Local energies for the quantum Fredrickson–Andersen model on a graph of five sites and seven bonds

The bonds ⟨ij⟩ are 1–2, 1–3, 2–3, 2–4, 2–5, 3–4, 3–5. Each site is 0 or 1 (excited, at energy δ), and at least one is excited. A site flips with amplitude −g times its number of excited neighbours. Enclose the lowest eigenvalue E₀ for
  (a) g = 1 on sites 2, 3 and 3 elsewhere; δ = −4
  (b) g = 3; δ = 8

Bounds are rounded outwards (lower ones down, upper ones up). Percentages come from the rounded numbers as printed.

(a) No off-diagonal element is positive, so by Perron–Frobenius some ground state is nonnegative and has every symmetry. Up to the site permutations (1 4 5), (1 4) and (2 3), the amplitudes (with their weights) are ψ₁ on 10000 (3), ψ₂ on 01000 (2), ψ₃ on 11000 (6), ψ₄ on 10010 (3), ψ₅ on 01100 (1), ψ₆ on 11100 (3), ψ₇ on 11010 (6), ψ₈ on 10011 (1), ψ₉ on 11110 (3), ψ₁₀ on 11011 (2), ψ₁₁ on 11111 (1). The weight w counts the configurations that share an amplitude. H is symmetric for the squared norm Σ wψ², and ⟨H⟩ = Σ wψ(Hψ)/Σ wψ². On the amplitudes, H acts as
  (Hψ)₁ = −4ψ₁ − 2ψ₃
  (Hψ)₂ = −4ψ₂ − 9ψ₃ − ψ₅
  (Hψ)₃ = −ψ₁ − 3ψ₂ − 8ψ₃ − 2ψ₆ − 6ψ₇
  (Hψ)₄ = −8ψ₄ − 4ψ₇
  (Hψ)₅ = −2ψ₂ − 8ψ₅ − 18ψ₆
  (Hψ)₆ = −4ψ₃ − 6ψ₅ − 12ψ₆ − 12ψ₉
  (Hψ)₇ = −6ψ₃ − 2ψ₄ − 12ψ₇ − 3ψ₉ − 3ψ₁₀
  (Hψ)₈ = −12ψ₈ − 6ψ₁₀
  (Hψ)₉ = −12ψ₆ − 6ψ₇ − 16ψ₉ − 6ψ₁₁
  (Hψ)₁₀ = −9ψ₇ − 3ψ₈ − 16ψ₁₀ − 4ψ₁₁
  (Hψ)₁₁ = −18ψ₉ − 8ψ₁₀ − 20ψ₁₁
The row sums are −6, −14, −20, −12, −28, −34, −26, −18, −40, −32, −46, so E₀ ≥ −46 (Gershgorin).

For any positive ψ, the lowest level is a weighted average of the entry-by-entry ratios Hψ/ψ, as the overlap of ψ with that nonnegative ground state shows. So the least ratio is a lower bound (Barta), while ⟨H⟩ is an upper bound. ψ = (1, 1, 1, 1, 2, 3, 2, 1, 4, 3, 6) gives Hψ = (−6, −15, −30, −16, −72, −100, −53, −30, −148, −93, −216), with ratios of about −6, −15, −30, −16, −36, −33.33, −26.5, −30, −37, −31, −36. The least gives E₀ ≥ −37, and ⟨H⟩ = (−18 − 30 − 180 − 48 − 144 − 900 − 636 − 30 − 1776 − 558 − 1296)/(3 + 2 + 6 + 3 + 4 + 27 + 24 + 1 + 48 + 18 + 36) = −1404/43 ≤ −32.6511.

ψ = (1, 1, 2, 1, 5, 7, 3, 2, 10, 5, 15) gives Hψ = (−8, −27, −52, −20, −168, −242, −95, −54, −352, −173, −520), with ratios of about −8, −27, −26, −20, −33.6, −34.57, −31.67, −27, −35.2, −34.6, −34.67. The least gives E₀ ≥ −176/5 = −35.2, and ⟨H⟩ = (−24 − 54 − 624 − 60 − 840 − 5082 − 1710 − 108 − 10560 − 1730 − 7800)/(3 + 2 + 24 + 3 + 25 + 147 + 54 + 4 + 300 + 50 + 225) ≤ −34.1600.

Hence −35.2 ≤ E₀ ≤ −34.1600, a gap of 7.3% of the trial energy's depth below the best unsymmetrized configuration (at −20). Numerically (uncertified) E₀ ≈ −34.4620, so the lower bound has 71% of the slack.

(b) Now
  (Hψ)₁ = 8ψ₁ − 6ψ₃
  (Hψ)₂ = 8ψ₂ − 9ψ₃ − 3ψ₅
  (Hψ)₃ = −3ψ₁ − 3ψ₂ + 16ψ₃ − 6ψ₆ − 6ψ₇
  (Hψ)₄ = 16ψ₄ − 12ψ₇
  (Hψ)₅ = −6ψ₂ + 16ψ₅ − 18ψ₆
  (Hψ)₆ = −12ψ₃ − 6ψ₅ + 24ψ₆ − 12ψ₉
  (Hψ)₇ = −6ψ₃ − 6ψ₄ + 24ψ₇ − 9ψ₉ − 3ψ₁₀
  (Hψ)₈ = 24ψ₈ − 18ψ₁₀
  (Hψ)₉ = −12ψ₆ − 18ψ₇ + 32ψ₉ − 6ψ₁₁
  (Hψ)₁₀ = −9ψ₇ − 9ψ₈ + 32ψ₁₀ − 12ψ₁₁
  (Hψ)₁₁ = −18ψ₉ − 24ψ₁₀ + 40ψ₁₁
The row sums are 2, −4, −2, 4, −8, −6, 0, 6, −4, 2, −2, so E₀ ≥ −8.

ψ = (2, 5, 4, 2, 6, 5, 3, 2, 4, 3, 4) gives Hψ = (−8, −14, −5, −4, −24, −12, −9, −6, −10, 3, 16), with ratios −4, −2.8, −1.25, −2, −4, −2.4, −3, −3, −2.5, 1, 4. The least gives E₀ ≥ −4, and ⟨H⟩ = (−48 − 140 − 120 − 24 − 144 − 180 − 162 − 12 − 120 + 18 + 64)/(12 + 50 + 96 + 12 + 36 + 75 + 54 + 4 + 48 + 18 + 16) = −868/421 ≤ −2.0617.

ψ = (7, 14, 11, 6, 18, 14, 9, 5, 11, 7, 9) gives Hψ = (−10, −41, −25, −12, −48, −36, −6, −6, −32, −10, −6), with ratios of about −1.43, −2.93, −2.27, −2, −2.67, −2.57, −0.67, −1.2, −2.91, −1.43, −0.67. The least gives E₀ ≥ −41/14 ≥ −2.9286, and ⟨H⟩ = (−210 − 1148 − 1650 − 216 − 864 − 1512 − 324 − 30 − 1056 − 140 − 54)/(147 + 392 + 726 + 108 + 324 + 588 + 486 + 25 + 363 + 98 + 81) = −3602/1669 ≤ −2.1581.

Hence −2.9286 ≤ E₀ ≤ −2.1581, a gap of 7.6% of the trial energy's depth below the best unsymmetrized configuration (at 8). Numerically E₀ ≈ −2.2032, so the lower bound has 94% of the slack.